Lehmann's bounds on four ³B₂ levels of Be₂H⁷⁺ (isosceles triangle with apex angle 120°, R = 0.5 bohr)

Two electrons move in the continuum around fixed nuclei: Be(1) and Be(2) are each a distance R from H, at an angle of 120°, where R = 0.5. In atomic units Ĥ = h₁ + h₂ + 1/r₁₂, with h = −∇²/2 − 4/r_Be(1) − 1/r_H − 4/r_Be(2). Energies omit the nuclear repulsion, 2·4/0.5 + 16/0.866 ≈ 34.48. The point group is C2v, with Be(1) at (0, 0.43, −0.03), H at (0, 0, 0.22) and Be(2) at (0, −0.43, −0.03). In the sector ³B₂ (transforming like y), the levels are E₀ ≤ E₁ ≤ …, with each multiplet counted once. Enclose the lowest few together.

Energy bounds are rounded outwards (lower ones and ρ down, upper ones up), and certified gaps are rounded up. Heights above E₀ and their percentages come from the printed bounds.

The states of h below −2.06 are counted by the eigenvalues above 1 of its Birman–Schwinger kernel. Expanding that in 1950 Sturmians, with a bound on the rest, shows that eigenvalue number 30 is at most 0.96, so there are only 29: 12×a₁ + 7×b₂ + 7×b₁ + 3×a₂. Gaussian orbitals |i⟩ approximate those, and 3×a₁ + 2×b₂ + a₂ + b₁ more allow for correlation. Bounds on their residuals prove h ≥ Σ eᵢ|i⟩⟨i| − 2.06(1 − P), where P projects on all 36. These are the main ones used below, with their radius about the centre of charge, their mean inverse distance from each kind of centre (which shows where they sit) and their e:

orbital | √⟨r²⟩ | ⟨1/r_Be(1)⟩ | ⟨1/r_H⟩ | e
1a₁ | 0.504 | 2.61 | 2.40 | −15.900
1b₂ | 0.599 | 2.83 | 1.82 | −13.022
2a₁ | 0.830 | 1.37 | 1.77 | −7.504
3a₁ | 1.2 | 1.14 | 1.27 | −5.966
4a₁ | 1.0 | 1.42 | 1.24 | −5.605
2b₂ | 1.4 | 1.01 | 0.88 | −4.832
3b₂ | 1.2 | 1.03 | 1.00 | −4.646
4b₂ | 2.0 | 0.62 | 0.61 | −2.657

Without repulsion a configuration has its bare energy, the sum of its e. A state with an electron outside P is only known to lie above −15.900 − 2.06 = −17.960, a ceiling on every bound from these orbitals. Bazley's projection restores part of the repulsion: by Cauchy–Schwarz, 1/r₁₂ is at least the operator that is (Q r₁₂ Q)⁻¹ on a set Q of configurations and 0 elsewhere, so that replacement lowers every level.

Alone in Q, a configuration is lifted by 1/⟨r₁₂⟩, which is less than its true ⟨1/r₁₂⟩, while the others stay at their bare energies. The lowest few are:

sector | configuration | bare | ⟨r₁₂⟩ | bare + 1/⟨r₁₂⟩ | ⟨1/r₁₂⟩
³B₂ | 1a₁ 1b₂ | −15.900 − 13.022 = −28.922 | 0.9088 | −27.82 | 1.23
³B₂ | 1a₁ 2b₂ | −15.900 − 4.832 = −20.732 | 1.427 | −20.03 | 0.836
³B₂ | 1a₁ 3b₂ | −15.900 − 4.646 = −20.546 | 1.246 | −19.74 | 0.959
³B₂ | 1b₂ 2a₁ | −13.022 − 7.504 = −20.526 | 0.9634 | −19.49 | 1.22
³B₂ | 1b₂ 3a₁ | −13.022 − 5.966 = −18.988 | 1.255 | −18.19 | 1.02
³B₂ | 1b₂ 4a₁ | −13.022 − 5.605 = −18.627 | 1.132 | −17.74 | 1.04
³B₂ | 1a₁ 4b₂ | −15.900 − 2.657 = −18.557 | 1.921 | −18.04 | 0.611

That projection supplies a ρ ≤ Eₙ. Take the lowest n Ritz functions ψ of K correlated Gaussians, with upper bounds λ and residuals r = (Ĥ − λ)ψ. If their matrix of (Ĥ − x)(Ĥ − ρ) has k negative eigenvalues, then at least k levels lie between x and ρ, so Eₙ₋ₖ > x. That is Lehmann's bound. Even with half its kinetic energy, h is certified to stay above −24. So with T the electrons' kinetic energy and any s > 0, Ĥ + c ≥ (T + s)/2 for c = 48 + s/2. Dividing the product by Ĥ + c gives a weighted bound, in which (ρ + c)μ takes the place of ‖r‖² when x is near λ, for a certified μ ≥ 2⟨r|(T + s)⁻¹|r⟩. For comparison, "one by one" estimates the gap from applying that to single functions from the top down, each taking as its ρ the better of the result for the level above and Bazley's bound on it.

³B₂ has 15·9 (a₁⊗b₂) + 8·4 (b₁⊗a₂) = 167 configurations. With Q made from the lowest orbitals:

orbitals | size of Q | E₀ ≥ | E₁ ≥ | E₂ ≥ | E₃ ≥ | E₄ ≥
2 | 1 | −27.822 | −20.732 | −20.546 | −20.526 | −18.988
3 | 2 | −27.821 | −20.732 | −20.546 | −19.487 | −18.988
6 | 4 | −27.784 | −20.732 | −20.546 | −19.487 | −18.557
9 | 13 | −27.775 | −20.016 | −19.756 | −19.431 | −18.557
13 | 21 | −27.775 | −20.015 | −19.750 | −19.412 | −18.557
29 | 105 | −27.764 | −19.990 | −19.721 | −19.394 | −18.136
32 | 133 | −27.739 | −19.980 | −19.696 | −19.369 | −18.118
36 | 167 | −27.720 | −19.947 | −19.692 | −19.335 | −18.095

Take n = 4, ρ = −18.095, s = 10 and c = 53. In brackets is each Ritz value's gap to its weighted lower bound, with both rounded outwards:

K | λ₀ | λ₁ | λ₂ | λ₃ | seconds
8 | −27.187 (no bound) | −19.591 (no bound) | −18.772 (no bound) | −17.535 (no bound) | 0.6
16 | −27.573 (no bound) | −19.835 (no bound) | −19.304 (no bound) | −17.851 (no bound) | 1.4
32 | −27.651 (0.361) | −19.855 (3.227) | −19.602 (2.626) | −19.224 (2.645) | 3.3
64 | −27.690 (0.047) | −19.917 (0.463) | −19.647 (0.586) | −19.286 (0.671) | 8.4
128 | −27.6946 (0.0094) | −19.927 (0.087) | −19.656 (0.115) | −19.296 (0.133) | 24
256 | −27.6954 (0.0014) | −19.929 (0.012) | −19.658 (0.023) | −19.298 (0.025) | 89

At K = 256, the certified gaps compare with the estimates from the matrix's diagonal alone:

level | ‖r‖²/(ρ − λ) | unweighted gap | μ(ρ + c)/(ρ − λ) | weighted gap | one by one
E₀ | 8.19/9.6004 ≈ 0.85 | 0.90 | 0.000347·34.905/9.6004 ≈ 0.0013 | 0.0014 | 0.0015
E₁ | 5.80/1.834 ≈ 3.2 | 5.1 | 0.000604·34.905/1.834 ≈ 0.011 | 0.012 | 0.085
E₂ | 5.68/1.563 ≈ 3.6 | 3.6 | 0.000969·34.905/1.563 ≈ 0.022 | 0.023 | 0.097
E₃ | 6.25/1.203 ≈ 5.2 | 3.5 | 0.000857·34.905/1.203 ≈ 0.025 | 0.025 | 0.025

level | leading configurations (uncertified) | best enclosure | height above E₀
E₀ | 1a₁ 1b₂ over 99% | [−27.6968, −27.6954] | —
E₁ | 1a₁ 2b₂ 97% | [−19.941, −19.929] | [7.7544, 7.7678] (±0.086%)
E₂ | 1a₁ 3b₂ 87%, 1b₂ 2a₁ 10% | [−19.681, −19.658] | [8.0144, 8.0388] (±0.15%)
E₃ | 1b₂ 2a₁ 88%, 1a₁ 3b₂ 10% | [−19.323, −19.298] | [8.3724, 8.3988] (±0.16%)